One electron on the bare nuclei of C₂H₄FP (SMILES F/C=C\P)

The 8 nuclei of C₂H₄FP are fixed by this idealized Z-matrix, in bohr and degrees:
F1
C2 F1 2.55
C3 C2 2.5 F1 123
P4 C3 3.5 C2 121 F1 0
H5 C2 2.05 F1 111 C3 180
H6 C3 2.05 C2 119 F1 180
H7 P4 2.7 C3 99 C2 −20
H8 P4 2.65 C3 98 C2 −120
One nonrelativistic electron in ℝ³ has H = −½Δ − Σ Zᵢ/rᵢ in atomic units. We enclose the deepest levels of this ion, C₂H₄FP³⁹⁺.

Bounds are rounded outwards (lower ones down, upper ones up). Percentages come from the printed numbers.

Near a nucleus Z, the other 7 attract by Φ + U₁ + U₂ + …, where the multipole Uₗ has the angular mean square (Mₗrˡ)²/(2l+1), so M₁ is the field. Its 1s level should be near e = −Z²/2 − Φ. Distances are shown rounded, but all sums use them unrounded.
F1: Φ = 6/2.55 + 6/4.44 + 15/5.76 + 1/3.80 + 1/6.27 + 1/4.61 + 1/7.38 ≈ 7.085, so e ≈ −47.585. The fields, 0.92 from C2, 0.45 from P4, 0.30 from C3, 0.069 from H5 and 3 more, combine to M₁ = 1.58; M₂ = 0.416 and M₃ = 0.145.
P4: Φ = 9/5.76 + 6/5.25 + 6/3.5 + 1/7.21 + 1/4.86 + 1/2.7 + 1/2.65 ≈ 5.514, so e ≈ −118.014. The fields, 0.49 from C3, 0.27 from F1, 0.22 from C2, 0.14 from H8 and 3 more, combine to M₁ = 0.959; M₂ = 0.155 and M₃ = 0.061.

Cutting space into disjoint balls and their exterior, with Neumann conditions, lowers every level. For a nucleus alone in a ball of radius d, the slopes of hydrogen's regular s and p solutions at Zd give floors, in units of Z²: P (d = 1) has its first two levels above −0.501×225 and −0.126×225; F (d = 1.2) has its first two levels above −0.501×81 and −0.136×81; C (d = 0.7) has no level under −0.522×36; H (d = 0.6) has no level under −2.557. In P4's ball the others attract by at most Σ Z/(distance − 1) ≈ 9/4.76 + 6/4.25 + 6/2.5 + 1/6.21 + 1/3.86 + 1/1.7 + 1/1.65, which rounds up to 7.4. The exterior's potential is harmonic, so it is lowest on some ball's surface. For each ball, here are that attraction, the floors under its first two levels, and the floor under the potential on its surface.
ball | others | first | second | surface
F1 | 10.7 | −51.3 | −21.8 | −18.2
C2 | 13.0 | −31.8 | – | −21.6
C3 | 12.7 | −31.5 | – | −21.3
P4 | 7.4 | −120.2 | −35.8 | −22.4
H7 (the worst H) | 12.8 | −15.4 | – | −14.5
So at most 2 levels lie under ρ = −35.8, set by P4's second level, and the ground energy is at least −120.2, against −800 for the united atom. The balls tried give no ρ a full hartree above the 1s levels of C, so those aren't enclosed.

With that count, Temple's lower bound lies about σ²/(−35.8 − e) under the energy of a trial function with variance σ². A plain 1s has σ² ≈ M₁²/Z² + 9M₂²/2Z⁴ + 45M₃²/Z⁶. The factor 1 + Σ Uₗ(1/(lZ²) + r/((l+1)Z)), over l ≤ L, cancels those multipoles and gains about 9M₁²/4Z⁴ + 15M₂²/2Z⁶ + 525M₃²/8Z⁸.
F1: σ² ≈ 1.58²/81 + 0.416²/1458 + 0.145²/11810 ≈ 0.031, and with every remainder bounded it is at most 0.032, costing 0.032/11.8 = 0.0027. Polarizing gains 0.00086 + 2.4×10⁻⁶ + 3.2×10⁻⁸, and leaves σ² ≤ 0.00016, 8.1×10⁻⁶, 5.7×10⁻⁶ for L = 1, 2, 3.
P4: σ² ≈ 0.959²/225 + 0.155²/11250 + 0.061²/253125 ≈ 0.0041, and with every remainder bounded it is at most 0.0041, costing 0.0041/82.2 = 5.0×10⁻⁵. Polarizing gains 4.1×10⁻⁵ + 1.6×10⁻⁸ + 9.5×10⁻¹¹, and leaves σ² ≤ 2.4×10⁻⁶, 2.8×10⁻⁸, 1.3×10⁻⁸ for L = 1, 2, 3.

Lehmann's method treats the 2 functions together: if (H−λ)(H−ρ) is negative on the span of m of them, m levels lie between λ and ρ. Terms between sites are bounded by Cauchy–Schwarz. This and Ritz's upper bounds take 0.2 s of interval arithmetic. The table has each level's enclosure without polarization, its widths before rounding as L grows, and the best enclosure.
level | near | L=0 | widths at L=1, 2, 3 | best | width/Φ
1 | P4 | [−118.013807, −118.013756] | 3×10⁻⁸, 3×10⁻¹⁰, 1×10⁻¹⁰ | [−118.013797652, −118.013797651] | 2×10⁻⁸%
2 | F1 | [−47.5881, −47.5854] | 1×10⁻⁵, 6×10⁻⁷, 4×10⁻⁷ | [−47.5862941, −47.5862936] | 7×10⁻⁶%

To more digits F1's e is in [−47.5854294, −47.5854293], so level 2 lies between 0.000864 and 0.000865 below it. The balls' −120.2 was 1.9% too low.